Raising a lower bound a few operators at a time: one N–O σ bond and two lone pairs of the molecule H₃NO₂ (SMILES NOO) with its H4–N–O2–O3 dihedral at 30°

The molecule H₃NO₂ (SMILES NOO, with its heavy atoms numbered from the left), turned about its N–O2 bond so that the dihedral H4–N–O2–O3 is 30° (from 64°). Bond lengths in Å: N–O2 1.33. We keep 6 electrons in 4 localized RHF/cc-pVDZ orbitals, and freeze the other 20. Filled in the mean field: 1 = σ(N–O2), 2 = p(O2), 3 = sp(N). Empty: 4 = σ*(N–O2).

Let a_p and b_p remove an up and a down electron from orbital p, and E_pq = a_p†a_q + b_p†b_q. Then H = Σ h_pq E_pq + ½ Σ (pq|rs) (E_pq E_rs − δ_qr E_ps) is defined by these rounded integrals, with h_pq = h_qp and (pq|rs) = (qp|rs) = (rs|pq). Any others are set to zero. That can drop small repulsion integrals, apart from their mean field, which we add to h. With that and the rounding, this H is only a model of the active space. Energies are in millihartree.
h11 = −4137, h22 = −3283, h33 = −2891, h44 = −2969, h12 = −18, h13 = −130, h14 = 168, h23 = −61, h24 = 3, h34 = −128
(11|11) = 850, (11|22) = 646, (11|33) = 508, (11|44) = 748, (22|22) = 806, (22|33) = 343, (22|44) = 588, (33|33) = 716, (33|44) = 554, (44|44) = 735
(12|12) = 53, (13|13) = 27, (14|14) = 200, (23|23) = 2, (24|24) = 30, (34|34) = 37
(11|13) = 9, (11|14) = −65, (11|23) = 7, (11|34) = 36, (22|12) = 3, (22|14) = −177, (22|24) = −2, (22|34) = 27, (33|12) = 6, (33|13) = 30, (33|14) = 121, (33|34) = 18, (44|13) = 11, (44|14) = −8, (44|23) = 3, (44|34) = 24
(12|13) = 7, (12|23) = −3, (12|24) = −34, (12|34) = 4, (13|14) = 13, (13|34) = 26, (14|23) = 2, (14|34) = −5, (23|24) = 2, (23|34) = 2

E₀ is the lowest energy of this finite-basis H for N↑ = 3 up and N↓ = 3 down electrons. Write u_p = a_p†a_p and d_p = b_p†b_p for the occupations. ⟨H⟩ is linear in the moments, the expectation values of normal-ordered products, which make up the reduced density matrices (RDMs). As H is real, we can take the state to be real, so that a product and its adjoint have the same moment. We also average every state over exchanging up and down, so that ⟨d1⟩ = ⟨u1⟩ and so on. Minimizing ⟨H⟩ over all values of the moments that meet a chosen set of necessary conditions is a semidefinite program, and gives a lower bound (the variational 2-RDM method, or bootstrap).

The N-representability conditions that we impose are:
- Sum rules: ⟨(N↑ − 3)X⟩ = ⟨(N↓ − 3)X⟩ = 0, where X is 1, a_p†a_q or b_p†b_q.
- Box bounds: a product of occupations has a moment between 0 and 1, and any other moment is within ±0.5.
- ⟨A†A⟩ ≥ 0 for each single operator A that is a product of one or two creators or annihilators.
- The square O†O has ⟨O†O⟩ ≥ 0 for every real combination O of the operators in a chosen basis, so that their moment matrix ⟨A†B⟩ is positive semidefinite. It has a block for each way of changing N↑ and N↓, up to exchanging them: a†a (with b†b and 1), a†b, aa, ba, a†a†, a†b†, a and a†. Complete blocks give the P (pair), Q (hole pair) and G (particle–hole) conditions. With only two holes, Q alone would already be exact.

This H is small enough to diagonalize, so we do that first. To make a trial state, we take the main kets of the exact lowest state, and optimize and round their amplitudes. This trial state, which we don't normalize, gives an upper bound. In its kets, pq creates the singlet pair a_p†b_q† + a_q†b_p†, and pp creates a_p†b_p†.
ψ = 100|11 22 33⟩ − 9|22 33 44⟩ − 3|11 22 44⟩ − 2|11 33 44⟩ − |13 22 44⟩
Its energy is U ≈ −12445.491, and its correlation energy, counted from its first ket, is 19.5. The orbitals hold 1.98, 2.00, 2.00 and 0.02 electrons. By the gap we mean U minus the lower bound, and by a gain or loss a rise or fall of the lower bound. We also solve with complete blocks beforehand, and use that bound and E₀ to judge our progress and decide when to stop.

We start with these operators in the basis:
Complete blocks: aa, ba
The bound is then −13687.

At each step we look for single operators or small groups that would rule out the current minimizer, and shortlist them, mainly by cheap estimates that use ψ. We try each candidate by solving again, and keep the one that raises the bound most per operator. Those that we show or work through are picked afterwards: the winner, and a sample that favours large gains and violations. Choices are made before rounding, and ties or very near ties are broken arbitrarily. Gains, losses and computed bounds follow from the rounded gaps, so a very small gain or loss shows as zero. Moments, matrix entries, weights and other diagnostics are each rounded from unrounded values, so they can disagree in the last digits, or show as zero when small. Numbers are computed in floating point unless they are called proved. Proved bounds are rounded outwards, and the windows between them come from the printed numbers, as do percentages. By the minimizer we mean the optimal moments, taken near their analytic centre if they aren't unique.

The dual solution is a certificate: it writes ⟨H⟩ as the bound plus nonnegative terms, such as weighted squares. A term's slack is its value in ψ, so the slacks add up to the gap and show where the bound, or ψ, falls short. In a tight certificate, an operator's square can therefore have a large weight only if the operator nearly annihilates ψ. A certificate's split into squares isn't unique, so squares that we quote in different places can come from different splits.

Step 1. The gap is 1242. We try 22 candidates, and show 12.
Slack in each block or other part of the certificate, leaving out any that rounds to zero: box bounds 521, single operators 10, aa 299, ba 412.
Terms with most slack, taking at most one from each block: the square of a4a2 + 0.81 a4a3 + 0.68 a2a1 − 0.56 a3a1 + … with weight 207 has 161; 261(0.5 − ⟨d2a1†a4⟩) has 130.
(a) The minimizer has ⟨d2a1†a4⟩ = 0.5 (0.00 in ψ; coefficient −708 in ⟨H⟩, counting every term with this moment), ⟨u4⟩ = 0.46 (0.01 in ψ), ⟨u1⟩ = 1, ⟨u2⟩ = 0.77, ⟨u1d2⟩ = 0.77, ⟨u2d4⟩ = 0.33 and ⟨a1†a4⟩ = 0.01. For O = a2†b1† − 0.9 a2†b4†,
⟨O†O⟩ = [1 − ⟨u1⟩ − ⟨u2⟩ + ⟨u1d2⟩] + 0.81[1 − ⟨u2⟩ − ⟨u4⟩ + ⟨u2d4⟩] − 1.8[⟨d2a1†a4⟩ − ⟨a1†a4⟩] = 0.00 + 0.08 − 0.88 = −0.80, against 0 in ψ.
Adding a2†b1† and a2†b4† would constrain ⟨d2a1†a4⟩, whose box-bound term has slack 130. They gain 334.
(b) The minimizer has ⟨d3a1†a4⟩ = −0.5 (0.00 in ψ; coefficient 484 in ⟨H⟩), ⟨u3⟩ = 0.76, ⟨u1d3⟩ = 0.76 and ⟨u3d4⟩ = 0.33. For O = a1†b3† + 0.9 a4†b3†,
⟨O†O⟩ = [1 − ⟨u1⟩ − ⟨u3⟩ + ⟨u1d3⟩] + 0.81[1 − ⟨u3⟩ − ⟨u4⟩ + ⟨u3d4⟩] + 1.8[⟨d3a1†a4⟩ − ⟨a1†a4⟩] = 0.00 + 0.09 − 0.92 = −0.83, against less than 0.001 in ψ.
Adding a1†b3† and a4†b3† would constrain ⟨d3a1†a4⟩, whose box-bound term has slack 127. They gain 415.
(c) The minimizer has ⟨a1†b1†b2a2⟩ = −0.5 (0.00 in ψ; coefficient 106 in ⟨H⟩), ⟨a1†b1†b3a2⟩ = −0.5 (0.00 in ψ; coefficient 28 in ⟨H⟩), ⟨u1a2†a3⟩ = 0.5 (0.00 in ψ; coefficient 0 in ⟨H⟩), ⟨u1u2⟩ = 0.77 and ⟨u1u3⟩ = 0.76. For O = a1†a2 + 0.9 b2†b1 + 0.9 b3†b1,
⟨O†O⟩ = [⟨u2⟩ − ⟨u1u2⟩] + 0.81[⟨u1⟩ − ⟨u1u2⟩] + 0.81[⟨u1⟩ − ⟨u1u3⟩] + 1.8⟨a1†b1†b2a2⟩ + 1.8⟨a1†b1†b3a2⟩ − 1.62⟨u1a2†a3⟩ = 0.00 + 0.19 + 0.19 − 0.90 − 0.90 − 0.81 = −2.23, against 0.01 in ψ.
Adding a1†a2, b2†b1 and b3†b1 would constrain ⟨u1a2†a3⟩, ⟨a1†b1†b2a2⟩ and ⟨a1†b1†b3a2⟩, whose box-bound terms have slack 46 + 22 + 4 = 72. They gain 59.
Gains from other candidates: a1†a2, a1†a3 and b1†b2 → 64; a1†a4 and d2 → 181; u3 and b1†b4 → 219; a1†b2 and a4†b2 → 204; a1†b3 and a4†b3 → 264; a1†a2† and a2†a4† → 371; a1†a3†, a1†a4† and a3†a4† → 398; a1†a3† and a3†a4† → 371; a3†b1† and a3†b4† → 415.
We keep a1†b3† and a4†b3†. Since a1†b3† puts an electron into the nearly full sp(N), it nearly annihilates ψ, and its square averages to only 0.0001 there. The new certificate has a1†b3† in the square of a1†b3† + 0.38 a4†b3†, with weight 1331.

Step 2. The gap is 827. We try 23 candidates, and show 12.
Slack by part: box bounds 248, single operators 12, aa 246, ba 321.
Terms with most slack: the square of a4a2 + 0.62 a2a1 − 0.08 a3a1 + 0.07 a4a3 + … with weight 387 has 156; the square of b4a4 + 0.83 b1a1 + 0.32 b4a1 + 0.32 b1a4 + … with weight 218 has 134.
(a) The minimizer has ⟨a1†a3⟩ = 0.30 (0.00 in ψ; coefficient −520 in ⟨H⟩), ⟨u3d3⟩ = 0.47 (1.00 in ψ), ⟨d3a1†a3⟩ = −0.26 (0.00 in ψ; coefficient 120 in ⟨H⟩), ⟨u1⟩ = 0.98, ⟨u3⟩ = 0.73 and ⟨u1d3⟩ = 0.73. For O = a1†b3† + a3†b3†,
⟨O†O⟩ = [1 − ⟨u1⟩ − ⟨u3⟩ + ⟨u1d3⟩] + [1 − 2⟨u3⟩ + ⟨u3d3⟩] + 2[⟨d3a1†a3⟩ − ⟨a1†a3⟩] = 0.02 + 0.01 − 1.12 = −1.09, against less than 0.01 in ψ.
Adding a3†b3† gains 62.
(b) The minimizer has ⟨u4⟩ = 0.386 (0.01 in ψ), ⟨u2⟩ = 0.901, ⟨u2d4⟩ = 0.287 and ⟨a1†b3†b2a4⟩ = −0.064. For O = a4†b2† + 0.8 a1†b3†,
⟨O†O⟩ = [1 − ⟨u2⟩ − ⟨u4⟩ + ⟨u2d4⟩] + 0.64[1 − ⟨u1⟩ − ⟨u3⟩ + ⟨u1d3⟩] + 1.6⟨a1†b3†b2a4⟩ = 0.000 + 0.013 − 0.102 = −0.089, against 0.0001 in ψ.
Adding a4†b2† gains 0.
(c) The minimizer has ⟨u2a1†a4⟩ = 0.5 (0.00 in ψ; coefficient −572 in ⟨H⟩), ⟨u1u2⟩ = 0.88, ⟨u2u4⟩ = 0.29 and ⟨a1†a4⟩ = 0.11. For O = b2†b1 + b2†b4,
⟨O†O⟩ = [⟨u1⟩ − ⟨u1u2⟩] + [⟨u4⟩ − ⟨u2u4⟩] + 2[⟨a1†a4⟩ − ⟨u2a1†a4⟩] = 0.10 + 0.10 − 0.78 = −0.58, against 0.001 in ψ.
Adding b2†b1 and b2†b4 gains 145.
Gains from other candidates: a1†a4 and u2 → 148; a2†a1 and a2†a4 → 145; a2†a1, a3†a1 and b1†b2 → 75; a1†b2 and a3†b2 → 52; a1†a2† and a2†a4† → 304; a1†a3† and a3†a4† → 304; a1†b4† → 9; a3†b1† → 37; a3†b1† and a3†b3† → 74.
We keep a1†a2† and a2†a4†. The new certificate has a1†a2† in the square of a1†a2† + 0.29 a2†a4†, with weight 1613.

Step 3. The gap is 523. We try 24 candidates, and show 8.
Slack by part: box bounds 231, single operators 13, aa 7, ba 272.
Terms with most slack: the square of b4a4 + 0.77 b1a1 − 0.26 b3a1 − 0.26 b1a3 + … with weight 196 has 118; 112(0.5 − ⟨d2a1†a3⟩) has 56.
(a) The minimizer has ⟨u1a2†a3⟩ = 0.5 (0.00 in ψ; coefficient 0 in ⟨H⟩), ⟨u1⟩ = 1.00, ⟨u2⟩ = 0.91, ⟨u3⟩ = 0.89, ⟨u1u2⟩ = 0.91, ⟨u1u3⟩ = 0.89 and ⟨a2†a3⟩ = 0.30. For O = a1†a2† − a1†a3†,
⟨O†O⟩ = [1 − ⟨u1⟩ − ⟨u2⟩ + ⟨u1u2⟩] + [1 − ⟨u1⟩ − ⟨u3⟩ + ⟨u1u3⟩] − 2[⟨u1a2†a3⟩ − ⟨a2†a3⟩] = 0.00 + 0.00 − 0.40 = −0.40, against 0 in ψ.
Adding a1†a3† would constrain ⟨u1a2†a3⟩, whose box-bound term has slack 51. It gains 49.
(b) The minimizer has ⟨u2a1†a3⟩ = 0.5 (0.00 in ψ; coefficient 12 in ⟨H⟩) and ⟨u2u3⟩ = 0.81. For O = b1†b2 + 0.9 b3†b2,
⟨O†O⟩ = [⟨u2⟩ − ⟨u1u2⟩] + 0.81[⟨u2⟩ − ⟨u2u3⟩] − 1.8⟨u2a1†a3⟩ = 0.00 + 0.08 − 0.90 = −0.82, against 0.007 in ψ.
Adding b1†b2 and b3†b2 would constrain ⟨u2a1†a3⟩, whose box-bound term has slack 29. They gain 70.
(c) The minimizer has ⟨a1†a3⟩ = 0.28 (0.00 in ψ; coefficient −520 in ⟨H⟩), ⟨d3a1†a3⟩ = −0.23 (0.00 in ψ; coefficient 120 in ⟨H⟩), ⟨u3d3⟩ = 0.79 (1.00 in ψ) and ⟨u1d3⟩ = 0.89. For O = a1†b3† + a3†b3†,
⟨O†O⟩ = [1 − ⟨u1⟩ − ⟨u3⟩ + ⟨u1d3⟩] + [1 − 2⟨u3⟩ + ⟨u3d3⟩] + 2[⟨d3a1†a3⟩ − ⟨a1†a3⟩] = 0.00 + 0.01 − 1.02 = −1.01, against less than 0.01 in ψ.
Adding a3†b3† gains 37.
Gains from other candidates: a2†a3† → 44; a3†a4† → 47; a1†b1† → 22; a2†b1† → 12; a3†b1† and a3†b3† → 74.
We keep a1†a3†, which puts a pair into σ(N–O2) and sp(N).

Step 4. The gap is 474. We try 22 candidates, and show 11.
(a) The minimizer has ⟨a1†a3⟩ = 0.28 (0.00 in ψ; coefficient −520 in ⟨H⟩), ⟨d3a1†a3⟩ = −0.23 (0.00 in ψ; coefficient 120 in ⟨H⟩), ⟨a1†b3†b1a3⟩ = −0.39 (0.00 in ψ; coefficient 54 in ⟨H⟩), ⟨u1⟩ = 1.00, ⟨u3⟩ = 0.89, ⟨u1d3⟩ = 0.89 and ⟨u3d3⟩ = 0.78. For O = a3†b3† + 0.9 a1†b3† + 0.9 a3†b1†,
⟨O†O⟩ = [1 − 2⟨u3⟩ + ⟨u3d3⟩] + 1.62[1 − ⟨u1⟩ − ⟨u3⟩ + ⟨u1d3⟩] + 3.6[⟨d3a1†a3⟩ − ⟨a1†a3⟩] + 1.62⟨a1†b3†b1a3⟩ = 0.00 + 0.00 − 1.84 − 0.63 = −2.47, against less than 0.01 in ψ.
Adding a3†b1† and a3†b3† gains 69, and separately they gain 44 and 35.
(b) For O = a1†b3† + a3†b1†,
⟨O†O⟩ = 2[1 − ⟨u1⟩ − ⟨u3⟩ + ⟨u1d3⟩] + 2⟨a1†b3†b1a3⟩ = 0.00 − 0.78 = −0.78, against less than 0.001 in ψ.
Adding a3†b1† gains 44.
(c) The minimizer has ⟨u3a1†a2⟩ = −0.50 (0.00 in ψ; coefficient 24 in ⟨H⟩), ⟨u2⟩ = 0.89, ⟨u1u3⟩ = 0.89, ⟨u2u3⟩ = 0.79 and ⟨a1†a2⟩ = −0.21. For O = a1†a3† + a2†a3†,
⟨O†O⟩ = [1 − ⟨u1⟩ − ⟨u3⟩ + ⟨u1u3⟩] + [1 − ⟨u2⟩ − ⟨u3⟩ + ⟨u2u3⟩] + 2[⟨u3a1†a2⟩ − ⟨a1†a2⟩] = 0.00 + 0.01 − 0.58 = −0.57, against 0 in ψ.
Adding a2†a3† gains 53.
Gains from other candidates: a1†b2 and a3†b2 → 63; a3†a4† → 1; a2†b2† → 12; a2†b2†, a3†b1† and a3†b3† → 73; a3†b3† → 35; a3†b4† → 38; a4†b1† → 32; a4†b4† → 17.
We keep a2†a3†, which puts a pair into p(O2) and sp(N).

If a square averages to −v at the minimizer, forcing it up to zero should raise the bound by about kv²/2, where k is its stiffness. A new operator often gains more than that, since it allows other squares too. One extra solve gives the stiffness of every square: 1/k = gᵀ(∇²Φ)⁻¹g, where g is the gradient of that average with respect to the independent moments, and Φ = −μ Σ log det is the interior-point solver's barrier, summed over the blocks and scalar inequalities, at the central path's point with μ = gap/200. These estimates can be a poor guide, so we leave them out at steps where box bounds account for much of the gap, and out of a step's table, or its set of worked examples, if that has an estimate far above the gap.

Step 5. The gap is 421. We try 23 candidates, and show 7.
The off-diagonal moments that lower the minimizer's energy most, relative to ψ, are ⟨d2a1†a4⟩ = 0.31 (0.00 in ψ; coefficient −708 in ⟨H⟩), ⟨a1†b1†b4a4⟩ = −0.5 (−0.09 in ψ; coefficient 400 in ⟨H⟩), ⟨a1†b4†b1a4⟩ = −0.28 (0.00 in ψ; coefficient 400 in ⟨H⟩) and ⟨a1†a3⟩ = 0.21 (0.00 in ψ; coefficient −520 in ⟨H⟩).
add | lowest eigenvector of the enlarged matrix | eigenvalue −v | eigenvector's square in ψ | k | kv²/2 | gain
a2†a1, b1†b2 | 0.8 b1†b2 + 0.6 a2†a1 | −0.43 | 0.007 | 1100 | 102 | 29
a1†b2, a2†b1 | 0.8 a1†b2 − 0.6 a2†b1 | −0.43 | 0.007 | 1100 | 102 | 29
a1†b4† | 0.7 a1†b4† + 0.7 a1†b3† + 0.2 a4†b3† | −0.45 | <0.001 | 180 | 18 | 10
a3†b1† | 0.7 a3†b1† + 0.5 a1†b3† + 0.5 a4†b3† | −0.50 | <0.001 | 380 | 48 | 46
a3†b1†, a3†b3† | 0.6 a3†b3† + 0.6 a3†b1† + 0.5 a1†b3† + 0.05 a4†b3† | −1.1 | <0.01 | 310 | 188 | 75
a3†b3† | 0.7 a3†b3† + 0.7 a1†b3† − 0.3 a4†b3† | −0.64 | <0.001 | 380 | 78 | 37
a3†b4† | 0.7 a3†b4† + 0.7 a1†b3† + 0.09 a4†b3† | −0.36 | <0.001 | 850 | 55 | 41
We keep a3†b1†, which puts a pair into σ(N–O2) and sp(N). Since a3†b1† puts an electron into the nearly full sp(N), it nearly annihilates ψ, and its square averages to only 0.0001 there. The new certificate has a3†b1† in the square of a3†b1† + 0.48 a4†b3† + 0.08 a1†b3†, with weight 160, and its cross terms with a3†b1† supply 26 of the coefficient 54 of ⟨a1†b3†b1a3⟩ in ⟨H⟩.

Step 6. The gap is 375. We try 23 candidates, and show 11.
(a) The minimizer has ⟨d1a1†a3⟩ = 0.41 (0.00 in ψ; coefficient 36 in ⟨H⟩), ⟨u1⟩ = 1, ⟨u3⟩ = 0.87, ⟨u1d1⟩ = 1, ⟨u1d3⟩ = 0.87 and ⟨a1†a3⟩ = 0.17. For O = a1†b1† − a1†b3†,
⟨O†O⟩ = [1 − 2⟨u1⟩ + ⟨u1d1⟩] + [1 − ⟨u1⟩ − ⟨u3⟩ + ⟨u1d3⟩] − 2[⟨d1a1†a3⟩ − ⟨a1†a3⟩] = 0.00 + 0.00 − 0.48 = −0.48, against 0.010 in ψ.
Adding a1†b1† gains 8.
(b) The minimizer has ⟨a1†a4†a3a2⟩ = −0.37 (0.00 in ψ; coefficient 16 in ⟨H⟩), ⟨u2u3⟩ = 0.75 (1.00 in ψ), ⟨u4⟩ = 0.25 (0.01 in ψ), ⟨u2⟩ = 0.87 and ⟨u1u4⟩ = 0.25. For O = a1†a4† + a2†a3†,
⟨O†O⟩ = [1 − ⟨u1⟩ − ⟨u4⟩ + ⟨u1u4⟩] + [1 − ⟨u2⟩ − ⟨u3⟩ + ⟨u2u3⟩] + 2⟨a1†a4†a3a2⟩ = 0.00 + 0.01 − 0.74 = −0.73, against 0 in ψ.
Adding a1†a4† gains 7.
(c) The minimizer has ⟨d2a1†a3⟩ = 0.5 (0.00 in ψ; coefficient 0 in ⟨H⟩), ⟨a1†b1†b2a2⟩ = −0.5 (0.00 in ψ; coefficient 106 in ⟨H⟩), ⟨a1†b3†b2a2⟩ = −0.5 (0.00 in ψ; coefficient −12 in ⟨H⟩), ⟨u1d2⟩ = 0.87 and ⟨u2d3⟩ = 0.87. For O = a1†b2 + a3†b2 − 0.9 a2†b1,
⟨O†O⟩ = [⟨u2⟩ − ⟨u1d2⟩] + [⟨u2⟩ − ⟨u2d3⟩] + 0.81[⟨u1⟩ − ⟨u1d2⟩] − 2⟨d2a1†a3⟩ + 1.8⟨a1†b1†b2a2⟩ + 1.8⟨a1†b3†b2a2⟩ = 0.00 + 0.00 + 0.11 − 1.00 − 0.90 − 0.90 = −2.69, against 0.01 in ψ.
Adding a1†b2, a2†b1 and a3†b2 gains 77.
Gains from other candidates: a1†a2, a3†a2 and b2†b1 → 59; a1†a2 and b2†b1 → 32; a2†a1 and b1†b2 → 32; a1†b2, a2†b1 and a2†b3 → 60; a1†b2 and a3†b2 → 39; a2†b2† → 9; a2†b4† → 9; a3†b3† → 29.
We keep a3†b3†, which puts a pair into sp(N).

Step 7. The gap is 346. We try 23 candidates, and show 12.
Terms with most slack: the square of b4a4 + 0.74 b1a1 − 0.27 b2a1 − 0.27 b1a2 + … with weight 191 has 116; 49(0.5 + ⟨a1†b1†b2a2⟩) has 25.
(a) The minimizer has ⟨a1†b2†b1a3⟩ = −0.33 (0.00 in ψ; coefficient 28 in ⟨H⟩), ⟨u1⟩ = 1, ⟨u2⟩ = 0.86, ⟨u3⟩ = 0.86, ⟨u1d2⟩ = 0.86 and ⟨u1d3⟩ = 0.86. For O = a1†b2† + a3†b1†,
⟨O†O⟩ = [1 − ⟨u1⟩ − ⟨u2⟩ + ⟨u1d2⟩] + [1 − ⟨u1⟩ − ⟨u3⟩ + ⟨u1d3⟩] + 2⟨a1†b2†b1a3⟩ = 0.00 + 0.00 − 0.66 = −0.66, against less than 0.001 in ψ.
Adding a1†b2† would give the enlarged matrix the lowest eigenvalue −0.58, whose eigenvector's square has stiffness 230, which suggests a gain of 39. It gains 33.
(b) The minimizer has ⟨a1†b1†b3a3⟩ = −0.5 (0.00 in ψ; coefficient 54 in ⟨H⟩), ⟨u1d1⟩ = 1 and ⟨u3d3⟩ = 0.72. For O = a1†b1† + a3†b3†,
⟨O†O⟩ = [1 − 2⟨u1⟩ + ⟨u1d1⟩] + [1 − 2⟨u3⟩ + ⟨u3d3⟩] + 2⟨a1†b1†b3a3⟩ = 0.00 + 0.00 − 1.00 = −1.00, against 0.01 in ψ.
Adding a1†b1† would give eigenvalue −0.62 and stiffness 87, so we expect 17. It gains 15.
(c) For O = a1†b3† + a2†b1†,
⟨O†O⟩ = [1 − ⟨u1⟩ − ⟨u3⟩ + ⟨u1d3⟩] + [1 − ⟨u1⟩ − ⟨u2⟩ + ⟨u1d2⟩] + 2⟨a1†b2†b1a3⟩ = 0.00 + 0.00 − 0.66 = −0.66, against less than 0.001 in ψ.
Adding a2†b1† would give eigenvalue −0.54 and stiffness 270, so we expect 39. It gains 32.
Gains from other candidates: a1†a2, a2†a1 and b1†b2 → 46; a2†a1 and b1†b2 → 30; a1†b2 and a2†b1 → 30; a1†b2, a2†b1 and a3†b2 → 64; a1†a4† → 3; a1†b1† and a2†b2† → 61; a1†b2† and a2†b1† → 59; a1†b4† → 14; a3†b2† → 7.
We keep a1†b2†, which puts a pair into σ(N–O2) and p(O2). The new certificate has a1†b2† in the square of a1†b2† + 0.06 a1†b3† + 0.05 a3†b1† + …, with weight 413, and its cross terms with a1†b2† supply −52 of the coefficient −244 of ⟨a2†a3⟩ in ⟨H⟩.

Step 8. The gap is 313. We try 22 candidates, and show 9.
Slack by part: box bounds 63, single operators 12, aa 13, ba 224, a†b† 1.
(a) The minimizer has ⟨a1†b1†b3a3⟩ = −0.44 (0.00 in ψ; coefficient 54 in ⟨H⟩), ⟨u3d3⟩ = 0.73 (1.00 in ψ), ⟨u1⟩ = 1, ⟨u3⟩ = 0.86 and ⟨u1d1⟩ = 1. For O = a1†b1† + a3†b3†,
⟨O†O⟩ = [1 − 2⟨u1⟩ + ⟨u1d1⟩] + [1 − 2⟨u3⟩ + ⟨u3d3⟩] + 2⟨a1†b1†b3a3⟩ = 0.00 + 0.01 − 0.88 = −0.87, against 0.014 in ψ.
Adding a1†b1† would give eigenvalue −0.52 and stiffness 66, so we expect 9. It gains 9.
(b) The minimizer has ⟨a1†b2†b1a2⟩ = −0.5 (0.00 in ψ; coefficient 106 in ⟨H⟩), ⟨u2⟩ = 0.86 and ⟨u1d2⟩ = 0.86. For O = a1†b2† + a2†b1†,
⟨O†O⟩ = 2[1 − ⟨u1⟩ − ⟨u2⟩ + ⟨u1d2⟩] + 2⟨a1†b2†b1a2⟩ = 0.00 − 1.00 = −1.00, against 0 in ψ.
Adding a2†b1† would give eigenvalue −0.50 and stiffness 700, so we expect 88. It gains 26.
(c) The minimizer has ⟨a1†a4†a3a2⟩ = −0.22 (0.00 in ψ; coefficient 16 in ⟨H⟩), ⟨u2u3⟩ = 0.73 (1.00 in ψ), ⟨u4⟩ = 0.27 (0.01 in ψ) and ⟨u1u4⟩ = 0.27. For O = a1†a4† + a2†a3†,
⟨O†O⟩ = [1 − ⟨u1⟩ − ⟨u4⟩ + ⟨u1u4⟩] + [1 − ⟨u2⟩ − ⟨u3⟩ + ⟨u2u3⟩] + 2⟨a1†a4†a3a2⟩ = 0.00 + 0.01 − 0.44 = −0.43, against 0 in ψ.
Adding a1†a4† would give eigenvalue −0.22 and stiffness 130, so we expect 3. It gains 2.
Gains from other candidates: a1†a2 and b1†b2 → 25; a2†a1 and b1†b2 → 27; a1†b1† and a2†b2† → 45; a2†b3† → 7; a4†b2† → 25; a4†b4† → 5.
We keep a2†b1†, which puts a pair into σ(N–O2) and p(O2).

Step 9. The gap is 286.7. We try 23 candidates, and show 11.
(a) The minimizer has ⟨a1†a4†a3a2⟩ = −0.22 (0.00 in ψ; coefficient 16 in ⟨H⟩), ⟨u2u3⟩ = 0.70 (1.00 in ψ), ⟨u4⟩ = 0.30 (0.01 in ψ), ⟨u1⟩ = 1, ⟨u2⟩ = 0.85, ⟨u3⟩ = 0.85 and ⟨u1u4⟩ = 0.30. For O = a1†a4† + a2†a3†,
⟨O†O⟩ = [1 − ⟨u1⟩ − ⟨u4⟩ + ⟨u1u4⟩] + [1 − ⟨u2⟩ − ⟨u3⟩ + ⟨u2u3⟩] + 2⟨a1†a4†a3a2⟩ = 0.00 + 0.00 − 0.44 = −0.44, against 0 in ψ.
Adding a1†a4† would give eigenvalue −0.22 and stiffness 140, so we expect 3.4. It gains 2.0. The new minimizer satisfies this square mainly by moving ⟨a1†a4†a3a2⟩ from −0.22 to 0.
(b) The minimizer has ⟨a1†b2†b3a2⟩ = −0.38 (0.00 in ψ; coefficient −12 in ⟨H⟩), ⟨u1d2⟩ = 0.85 and ⟨u2d3⟩ = 0.85. For O = a1†b2† + 0.8 a2†b3†,
⟨O†O⟩ = [1 − ⟨u1⟩ − ⟨u2⟩ + ⟨u1d2⟩] + 0.64[1 − ⟨u2⟩ − ⟨u3⟩ + ⟨u2d3⟩] + 1.6⟨a1†b2†b3a2⟩ = 0.00 + 0.10 − 0.61 = −0.51, against 0 in ψ.
Adding a2†b3† would give eigenvalue −0.50 and stiffness 67, so we expect 8.4. It gains 14.2.
(c) The minimizer has ⟨a1†b1†b4a4⟩ = −0.5 (−0.09 in ψ; coefficient 400 in ⟨H⟩) and ⟨u1d4⟩ = 0.30 (0.00 in ψ). For O = a1†b4 − 0.5 a4†b1,
⟨O†O⟩ = [⟨u4⟩ − ⟨u1d4⟩] + 0.25[⟨u1⟩ − ⟨u1d4⟩] + ⟨a1†b1†b4a4⟩ = 0.00 + 0.18 − 0.50 = −0.32, against 0.17 in ψ.
Adding a1†b4 and a4†b1 would give eigenvalue −0.26 and stiffness 2700, so we expect 91. They gain 50.2.
Gains from other candidates: a1†a2 and b2†b1 → 25.7; a1†a4 and b4†b1 → 50.2; a2†a1 and b1†b2 → 25.7; a1†b2 and a2†b1 → 25.7; a1†b2 and a3†b2 → 21.0; a2†b4† → 63.2; a3†b2† → 13.8; a4†b2† → 67.1.
We keep a4†b2†, which puts a pair into p(O2) and σ*(N–O2). The new certificate has a4†b2† in the square of a1†b2† − 0.71 a4†b2† + 0.32 a2†b1† − 0.08 a4†b3† + …, with weight 293, and its cross terms with a4†b2† supply −417 of the coefficient −708 of ⟨d2a1†a4⟩ in ⟨H⟩.

Step 10. The gap is 219.6. We try 23 candidates, and show 8.
Slack by part: box bounds 59, single operators 12, aa 8, ba 141.
(a) The minimizer has ⟨a1†b3†b2a3⟩ = 0.47 (0.00 in ψ; coefficient 0 in ⟨H⟩), ⟨u1⟩ = 1, ⟨u2⟩ = 0.86, ⟨u3⟩ = 0.86, ⟨u1d3⟩ = 0.86 and ⟨u2d3⟩ = 0.86. For O = a1†b3† − 0.9 a3†b2†,
⟨O†O⟩ = [1 − ⟨u1⟩ − ⟨u3⟩ + ⟨u1d3⟩] + 0.81[1 − ⟨u2⟩ − ⟨u3⟩ + ⟨u2d3⟩] − 1.8⟨a1†b3†b2a3⟩ = 0.00 + 0.11 − 0.85 = −0.74, against less than 0.001 in ψ.
Adding a3†b2† gains 18.6.
(b) The minimizer has ⟨a1†b1†b2a2⟩ = −0.5 (0.00 in ψ; coefficient 106 in ⟨H⟩) and ⟨u1d2⟩ = 0.86. For O = a1†b2 − 0.9 a2†b1,
⟨O†O⟩ = [⟨u2⟩ − ⟨u1d2⟩] + 0.81[⟨u1⟩ − ⟨u1d2⟩] + 1.8⟨a1†b1†b2a2⟩ = 0.00 + 0.11 − 0.90 = −0.79, against 0.012 in ψ.
Adding a1†b2 and a2†b1 gains 25.0.
(c) The minimizer has ⟨a1†b1†b4a4⟩ = −0.5 (−0.09 in ψ; coefficient 400 in ⟨H⟩), ⟨u1u4⟩ = 0.27 (0.00 in ψ) and ⟨u4⟩ = 0.27. For O = a1†a4 + 0.5 b4†b1,
⟨O†O⟩ = [⟨u4⟩ − ⟨u1u4⟩] + 0.25[⟨u1⟩ − ⟨u1u4⟩] + ⟨a1†b1†b4a4⟩ = 0.00 + 0.18 − 0.50 = −0.32, against 0.17 in ψ.
Adding a1†a4 and b4†b1 gains 79.1.
Gains from other candidates: a4†a1 and b1†b4 → 79.1; a1†b4 and a4†b1 → 79.1; a1†b1† → 21.6; a2†b2† → 3.6; a1† and a3† → 24.2.
We keep a1†a4 and b4†b1. To see why a1†a4 and b4†b1 go together, note that a1†a4|22 33 44⟩ = b4†b1|11 22 33⟩. These kets have amplitudes −9 and 100 in ψ, so they cancel in a1†a4 + 0.09 b4†b1. Its square averages to 0.00010 in ψ, against 0.0081 for a1†a4 alone. The new certificate has b4†b1 in the square of a1†a4 + 0.13 b4†b1, with weight 1086, and its cross terms with b4†b1 supply 280 of the coefficient 400 of ⟨a1†b1†b4a4⟩ in ⟨H⟩.

Step 11. The gap is 140.5. We try 46 candidates, and show 12.
Slack by part: box bounds 69, single operators 4, a†a 2, aa 5, ba 61.
(a) The minimizer has ⟨a1†b1†b3a3⟩ = −0.5 (0.00 in ψ; coefficient 54 in ⟨H⟩), ⟨u1⟩ = 0.98, ⟨u3⟩ = 0.96, ⟨u1d1⟩ = 0.97 and ⟨u3d3⟩ = 0.92. For O = a1†b1† + a3†b3†,
⟨O†O⟩ = [1 − 2⟨u1⟩ + ⟨u1d1⟩] + [1 − 2⟨u3⟩ + ⟨u3d3⟩] + 2⟨a1†b1†b3a3⟩ = 0.01 + 0.00 − 1.00 = −0.99, against 0.01 in ψ.
Adding a1†b1† would constrain ⟨a1†b1†b3a3⟩, whose box-bound term has slack 16. It gains 33.5.
(b) The minimizer has ⟨a1†b3†b2a2⟩ = 0.5 (0.00 in ψ; coefficient −12 in ⟨H⟩), ⟨u2⟩ = 0.99, ⟨u1d3⟩ = 0.96 and ⟨u2d2⟩ = 0.98. For O = a1†b3† − a2†b2†,
⟨O†O⟩ = [1 − ⟨u1⟩ − ⟨u3⟩ + ⟨u1d3⟩] + [1 − 2⟨u2⟩ + ⟨u2d2⟩] − 2⟨a1†b3†b2a2⟩ = 0.02 + 0.00 − 1.00 = −0.98, against less than 0.01 in ψ.
Adding a2†b2† gains 2.4. The new minimizer satisfies this square mainly by moving ⟨a1†b3†b2a2⟩ from 0.5 to 0.00.
(c) The minimizer has ⟨u4⟩ = 0.066 (0.01 in ψ), ⟨a2†b4†b3a4⟩ = −0.042 (0.00 in ψ; coefficient 0 in ⟨H⟩), ⟨u2⟩ = 0.990, ⟨u3⟩ = 0.959, ⟨u2d4⟩ = 0.057 and ⟨u3d4⟩ = 0.043. For O = a4†b2† + 0.8 a3†b4†,
⟨O†O⟩ = [1 − ⟨u2⟩ − ⟨u4⟩ + ⟨u2d4⟩] + 0.64[1 − ⟨u3⟩ − ⟨u4⟩ + ⟨u3d4⟩] + 1.6⟨a2†b4†b3a4⟩ = 0.001 + 0.012 − 0.067 = −0.054, against 0 in ψ.
Adding a3†b4† gains 1.3.
Gains from other candidates: u1, u2 and b3†b1 → 16.7; a1†a3 and b3†b1 → 18.3; b1†b4 → 1.5; a1†b2 and a2†b1 → 39.6; a1†a4† → 1.2; a3†a4† → 0.1; a2†b4† → 2.7; a3†b2† → 17.9; a4†b1† → 4.2.
We keep a1†b1†, which puts a pair into σ(N–O2). The new certificate has a1†b1† in the square of a1†b1† + 0.05 a4†b3† + 0.04 a1†b3† + 0.04 a3†b3† + …, with weight 463, and its cross terms with a1†b1† supply 36 of the coefficient 54 of ⟨a1†b1†b3a3⟩ in ⟨H⟩.

Step 12. The gap is 107.0. We try 46 candidates, and show 7.
Terms with most slack: 78(0.5 + ⟨a1†b1†b2a2⟩) has 39; the square of b4a4 + 0.58 b1a1 − 0.58 b4a1 − 0.58 b1a4 + … with weight 49 has 30.
(a) The minimizer has ⟨a1†a4†a3a2⟩ = −0.12 (0.00 in ψ; coefficient 16 in ⟨H⟩), ⟨u4⟩ = 0.08 (0.01 in ψ), ⟨u1⟩ = 0.98, ⟨u2⟩ = 0.98, ⟨u3⟩ = 0.96, ⟨u1u4⟩ = 0.06 and ⟨u2u3⟩ = 0.94. For O = a1†a4† + a2†a3†,
⟨O†O⟩ = [1 − ⟨u1⟩ − ⟨u4⟩ + ⟨u1u4⟩] + [1 − ⟨u2⟩ − ⟨u3⟩ + ⟨u2u3⟩] + 2⟨a1†a4†a3a2⟩ = 0.00 + 0.00 − 0.24 = −0.24, against 0 in ψ.
Adding a1†a4† gains 0.7.
(b) The minimizer has ⟨a1†b1†b2a2⟩ = −0.5 (0.00 in ψ; coefficient 106 in ⟨H⟩), ⟨u1d1⟩ = 0.96 and ⟨u2d2⟩ = 0.96. For O = a1†b1† + a2†b2†,
⟨O†O⟩ = [1 − 2⟨u1⟩ + ⟨u1d1⟩] + [1 − 2⟨u2⟩ + ⟨u2d2⟩] + 2⟨a1†b1†b2a2⟩ = 0.00 + 0.00 − 1.00 = −1.00, against 0.01 in ψ.
Adding a2†b2† would constrain ⟨a1†b1†b2a2⟩, whose box-bound term has slack 39. It gains 47.6.
Gains from other candidates: a1†a2 and b2†b1 → 39.6; a2†a1 and b1†b2 → 39.6; b1†b2 → 0.3; a3†b2† → 19.2; a3†b4† → 3.9.
We keep a2†b2†, which puts a pair into p(O2).

Step 13. The gap is 59.4. We try 44 candidates, and show 8.
Terms with most slack: the square of b4a1 + b1a4 − 0.59 b4a4 − 0.31 b2a2 + … with weight 94 has 15; 17(0.5 + ⟨a1†b1†b3a2⟩) has 8.
Off the diagonal, the energy is lowered most by ⟨a1†a3⟩ = 0.06 (0.00 in ψ; coefficient −520 in ⟨H⟩), ⟨a1†b1†b4a4⟩ = −0.15 (−0.09 in ψ; coefficient 400 in ⟨H⟩), ⟨a1†b4†b1a4⟩ = −0.05 (0.00 in ψ; coefficient 400 in ⟨H⟩) and ⟨a2†a3⟩ = 0.06 (0.00 in ψ; coefficient −244 in ⟨H⟩).
add | eigenvector | −v | in ψ | k | kv²/2 | gain
a2†a1, b1†b3 | 0.7 b1†b3 + 0.7 a2†a1 + 0.2 a1†a4 + … | −0.49 | 0.004 | 470 | 56 | 11.3
a3†a1, a3†a2, b1†b2 | 0.7 b1†b2 + 0.5 a3†a1 − 0.5 a3†a2 + 0.04 b4†b1 + … | −0.67 | 0.006 | 69 | 15 | 15.6
a1†b3, a2†b1 | 0.7 a1†b3 − 0.7 a2†b1 | −0.49 | 0.004 | 560 | 67 | 10.7
a1†a4† | 0.7 a1†a4† + 0.7 a2†a3† + 0.2 a1†a2† | −0.13 | 0 | 110 | 0.9 | 0.8
a2†b3† | 0.7 a2†b3† + 0.5 a1†b1† − 0.5 a1†b2† − 0.1 a3†b1† + … | −0.72 | 0.002 | 65 | 17 | 23.9
a3†b4† | 0.7 a3†b4† + 0.5 a4†b3† + 0.4 a4†b2† + 0.2 a1†b3† + … | −0.085 | <0.0001 | 1600 | 5.8 | 6.3
a4†b1† | 0.7 a4†b1† + 0.5 a1†b3† − 0.3 a2†b2† + 0.3 a4†b3† + … | −0.22 | <0.001 | 250 | 6.1 | 17.7
a4†b4† | 0.6 a2†b2† + 0.6 a1†b1† + 0.4 a3†b3† + 0.3 a4†b4† + … | −0.062 | 0.030 | 5000 | 10 | 20.4
We keep a2†b3†, which puts a pair into p(O2) and sp(N).

Step 14. The gap is 35.5. We try 44 candidates, and show 9.
Slack by part: box bounds 2.3, a†a 3.2, aa 3.7, ba 21.8, a†b† 4.5.
Off the diagonal, the energy is lowered most by ⟨a1†a3⟩ = 0.04 (0.00 in ψ; coefficient −520 in ⟨H⟩), ⟨a3†a4⟩ = 0.04 (0.00 in ψ; coefficient −512 in ⟨H⟩) and ⟨d3a1†a4⟩ = −0.04 (0.00 in ψ; coefficient 484 in ⟨H⟩).
add | eigenvector | −v | in ψ | k | kv²/2 | gain
a2†a3, b2†b3 | 0.7 a2†a3 + 0.7 b2†b3 + … | −0.49 | <0.001 | 130 | 16 | 2.6
b1†b4 | 0.8 a1†a4 + 0.6 b1†b4 + 0.1 b4†b1 | −0.027 | 0.0045 | 1600 | 0.6 | 1.4
a2†b2, a3†b3 | 0.7 a2†b2 − 0.7 a3†b3 | −0.47 | <0.001 | 130 | 14 | 2.2
a1†a4† | 0.7 a1†a4† + 0.6 a2†a3† + 0.3 a1†a2† | −0.24 | 0 | 390 | 11 | 3.6
a1†b4† | 0.7 a1†b4† + 0.4 a3†b1† + 0.4 a2†b3† − 0.3 a2†b2† + … | −0.22 | <0.001 | 910 | 22 | 17.6
a3†b2† | 0.7 a3†b2† + 0.7 a2†b3† + 0.09 a4†b3† + 0.05 a4†b2† + … | −0.50 | <0.001 | 140 | 18 | 3.1
a4†b1† | 0.7 a4†b1† + 0.4 a1†b3† − 0.4 a2†b3† − 0.3 a2†b2† + … | −0.22 | <0.001 | 790 | 19 | 22.5
a4†b4† | 0.6 a2†b2† + 0.6 a1†b1† + 0.4 a3†b3† + 0.2 a4†b4† + … | −0.054 | 0.025 | 5200 | 7.6 | 17.7
a1†, a2†, a3† | 0.7 a1† + 0.5 a3† + 0.5 a2† | −0.022 | 0.0036 | 1500 | 0.4 | 0.9
We keep a4†b1†, which puts a pair into σ(N–O2) and σ*(N–O2).

Step 15. The gap is 12.97. We try 31 candidates, and show 6.
Terms with most slack: the square of b4a4 + 0.11 b1a1 + 0.1 b3a3 − 0.08 b4a2 + … with weight 382 has 3.2; the square of a1†b1† + 0.6 a3†b3† + 0.56 a2†b2† − 0.46 a4†b1† + … with weight 225 has 3.0.
Off the diagonal, the energy is lowered most by ⟨a1†b1†b4a4⟩ = −0.109 (−0.089 in ψ; coefficient 400 in ⟨H⟩), ⟨a1†b4†b1a4⟩ = −0.018 (0.000 in ψ; coefficient 400 in ⟨H⟩), ⟨a3†b3†b4a4⟩ = −0.09 (−0.03 in ψ; coefficient 74 in ⟨H⟩) and ⟨a2†b2†b4a4⟩ = −0.07 (−0.02 in ψ; coefficient 60 in ⟨H⟩).
add | eigenvector | −v | in ψ | k | kv²/2 | gain
a1†a3, a2†a4 | 0.7 a2†a4 − 0.7 a1†a3 | −0.12 | 0.004 | 740 | 5.3 | 1.92
a2†b2, a3†b3 | 0.7 a2†b2 − 0.7 a3†b3 | −0.49 | <0.001 | 200 | 24 | 1.77
a1†a4† | 0.7 a1†a4† + 0.7 a2†a3† + 0.3 a1†a2† | −0.14 | 0 | 740 | 7.3 | 2.08
a1†b4† | 0.7 a1†b4† + 0.6 a4†b1† + 0.3 a2†b3† + 0.2 a4†b3† + … | −0.021 | <0.0001 | 5500 | 1.2 | 4.70
a3†b2† | 0.7 a3†b2† + 0.7 a2†b3† + 0.07 a4†b3† + … | −0.50 | <0.001 | 200 | 25 | 2.46
a4†b4† | 0.7 a1†b1† + 0.6 a3†b3† + 0.5 a2†b2† + 0.2 a4†b4† + … | −0.026 | 0.0058 | 16000 | 5.4 | 7.17
We keep a4†b4†, which puts a pair into σ*(N–O2). Note that a1†b1†|22 33 44⟩ = a4†b4†|11 22 33⟩. These kets have amplitudes −9 and 100 in ψ, so they cancel in a1†b1† + 0.09 a4†b4†. Its square averages to 0 in ψ, against 0.0080 for a1†b1† alone. The new certificate has a4†b4† in the square of a1†b1† − 0.17 a4†b1† + 0.14 a3†b3† + 0.11 a4†b4† + …, with weight 1620, and its cross terms with a4†b4† supply 344 of the coefficient 400 of ⟨a1†b1†b4a4⟩ in ⟨H⟩.

In tables, O combines the new operators, and perhaps some already in the basis, so that its square has a negative average at the minimizer.

Step 16. The gap is 5.80. We try 22 candidates, and show 10.
Terms with most slack: 3.6(0.5 + ⟨a2†b3†b2a3⟩) has 1.8; the square of b4a4 − 0.89 b4a1 − 0.89 b1a4 − 0.34 b4a3 + … with weight 122 has 1.3.
Off the diagonal, the energy is lowered most by ⟨d2a1†a4⟩ = 0.004 (0.000 in ψ; coefficient −708 in ⟨H⟩), ⟨a1†b1†b4a4⟩ = −0.096 (−0.089 in ψ; coefficient 400 in ⟨H⟩) and ⟨u2a1†a4⟩ = 0.004 (0.000 in ψ; coefficient −572 in ⟨H⟩).
add | O | ⟨O†O⟩ | in ψ | gain
a1†a2 | a1†a2 − a1†a4 | −0.017 | 0.016 | 0.05
a1†a3, a2†a4 | a2†a4 − 0.9 a1†a3 | −0.094 | 0.0070 | 0.79
a2†a4, a3†a1 | a2†a4 − a3†a1 | −0.19 | 0.001 | 0.66
a3†a2 | a1†a4 + a3†a2 | −0.18 | 0.009 | 0.66
a3†a2, b3†b2 | a3†a2 + b3†b2 | −1.0 | <0.01 | 2.46
a2†b2, a3†b3 | a2†b2 − a3†b3 | −1.0 | <0.01 | 1.80
a1†a4† | a1†a4† + a2†a3† | −0.11 | 0 | 0.86
a3†a4† | a1†a2† − a3†a4† | −0.19 | 0 | 0.86
a2†b4† | a2†b4† + a4†b2† | −0.021 | 0 | 0.65
a3†b2† | a2†b3† + a3†b2† | −1.0 | 0 | 2.23
We keep a3†b2†, which puts a pair into p(O2) and sp(N).

Steps 17 to 21, showing only what we keep:
step | gap | add | O | ⟨O†O⟩ | in ψ | gain
17 | 3.57 | a1†b4† | a1†b4† + a4†b1† | −0.0067 | 0 | 0.93
18 | 2.639 | a3†a4† | a1†a2† − a3†a4† | −0.20 | 0 | 0.782
19 | 1.857 | a3†b4† | a3†b4† + a4†b3† | −0.018 | 0 | 0.638
20 | 1.219 | a2†b4† | a2†b4† + a4†b2† | −0.019 | 0 | 0.560
21 | 0.659 | a1†a4† | a1†a4† + a2†a3† | −0.073 | 0 | 0.533

With 24 operators added, the bound is −12445.617 and the gap is 0.126. We stop here, because little is left to gain in this way.

Completing every block, which gives all of P, Q and G, would leave a gap of 0.126. Adding the T1 and T2 conditions as well, ⟨O†O + OO†⟩ ≥ 0 for every cubic O, would leave 0.126.

To see which of the first 18 choices still matter, we take each out of the final basis in turn:
operators | gain when added | loss if removed now
a1†b3†, a4†b3† | 415 | 36.1
a1†a2†, a2†a4† | 304 | 1.489
a1†a3† | 49 | 0.755
a2†a3† | 53 | 0.533
a3†b1† | 46 | 26.94
a3†b3† | 29 | 28.70
a1†b2† | 33 | 53.0
a2†b1† | 26 | 53.0
a4†b2† | 67.1 | 0.546
a1†a4, b4†b1 | 79.1 | 0.000
a1†b1† | 33.5 | 87.3
a2†b2† | 47.6 | 60.2
a2†b3† | 23.9 | 2.000
a4†b1† | 22.5 | 0.515
a4†b4† | 7.17 | 2.683
a3†b2† | 2.23 | 2.000
a1†b4† | 0.93 | 0.515
a3†a4† | 0.782 | 0.719

For a proof in whole numbers, we take the conditions that we chose, and leave out operators or split blocks wherever that loses little. We then search for whole numbers near their sum-of-squares certificate for 40⟨H⟩, by lattice reduction and simulated annealing. Each Gram matrix Z below is given by its lower triangle. It is positive semidefinite, since in Gaussian elimination every pivot is positive, and so Σ Z_AB ⟨A†B⟩ ≥ 0.

a1†a2†: 324323
a3†a4†: −160 324314
a1†a3†: −119 −9500 321481
a2†a4†: 9540 121 160 321476
a2†a3†: 494 87 231 83 315509
a1†a4†: 73 546 −77 −249 320 315464
Pivots: 324323, 324314, 321203, 321195, 315508, 315463

a1†b1†: 88731
a2†b1†: 113 66235
a1†b2†: 127 2120 66221
a1†b3†: 2791 283 2183 61703
a3†b1†: 2809 2217 277 1080 61646
a2†b2†: 2120 253 227 −132 −108 58333
a3†b3†: 1080 0 0 3631 3649 80 56642
a4†b1†: −2242 39 0 523 429 −1354 1034 42984
a1†b4†: −2238 0 41 451 517 −1366 1046 8000 42950
a2†b3†: 235 2458 −110 341 0 1917 1919 7 160 40754
a3†b2†: 325 −130 2422 0 379 1923 1921 160 −7 80 40726
a2†b4†: −42 −6726 −1359 161 83 −60 57 7 119 98 70 22259
a4†b2†: 42 −1361 −6714 77 159 −20 103 121 −7 90 62 1200 22211
a4†b3†: 531 19 82 5205 1049 84 −286 2876 −207 53 71 13 2062 21844
a3†b4†: 509 78 −19 1031 5195 76 −274 −193 2884 89 27 2018 −13 1480 21825
a4†b4†: 7999 16 −16 −221 −179 1200 1480 46 34 −24 24 20 60 −37 −43 785
Pivots: 88731, 66235, 66153, 61543, 61467, 58279, 56213, 42871, 41385, 40533, 40506, 21550, 21464, 20986, 20886, 0.10

Sum rules: (N↑ − 3)(713614 − 135851 u1 + 498 a1†a2 + 1468 a1†a3 − 3800 a1†a4 − 141032 u2 + 238 a2†a3 − 146 a2†a4 − 147150 u3 + 3834 a3†a4 − 135804 u4 − 54731 d1 − 480 b1†b2 − 9760 b1†b3 − 1440 b1†b4 − 26045 d2 − 7680 b2†b3 − 160 b2†b4 − 27964 d3 + 4000 b3†b4 + 28615 d4)
Subtract the averages of all these from 40⟨H⟩. For example, these coefficients of 40⟨H⟩ split as follows:
⟨a1†a3⟩: −20800 = −104 (a†a†) − 47040 (a†b†) + 26344 (sum rules)
⟨a1†b1†b2a2⟩: 4240 = 4240 (a†b†)
⟨a1†b1†b4a4⟩: 16000 = 15998 (a†b†) + 2 (remainder)
⟨a1†b3†b4a4⟩: −800 = −800 (a†b†)
⟨a2†b2†b4a4⟩: 2400 = 2400 (a†b†)
⟨a3†b3†b4a4⟩: 2960 = 2960 (a†b†)
The remainder is −497574 − 73⟨u2⟩ + 31⟨u1u4⟩ − 14⟨u1d3⟩ + 22⟨u1d4⟩ − 47⟨u2u3⟩ − 48⟨u2d2⟩ − 31⟨u2d3⟩ − 38⟨u3d3⟩ + 2⟨a1†b1†b4a4⟩, which by the box bounds is at least −497826.
So E₀ ≥ −497826/40. The computed bound was −12445.617, so this shorter proof gives up 0.033.

With the trial state, we have proved −12445.650 ≤ E₀ ≤ −12445.491, a window of 0.159, or 0.82% of ψ's correlation energy. Our earlier diagonalization gave E₀ ≈ −12445.617, so the lower bound is off by 0.033 and the upper by 0.126.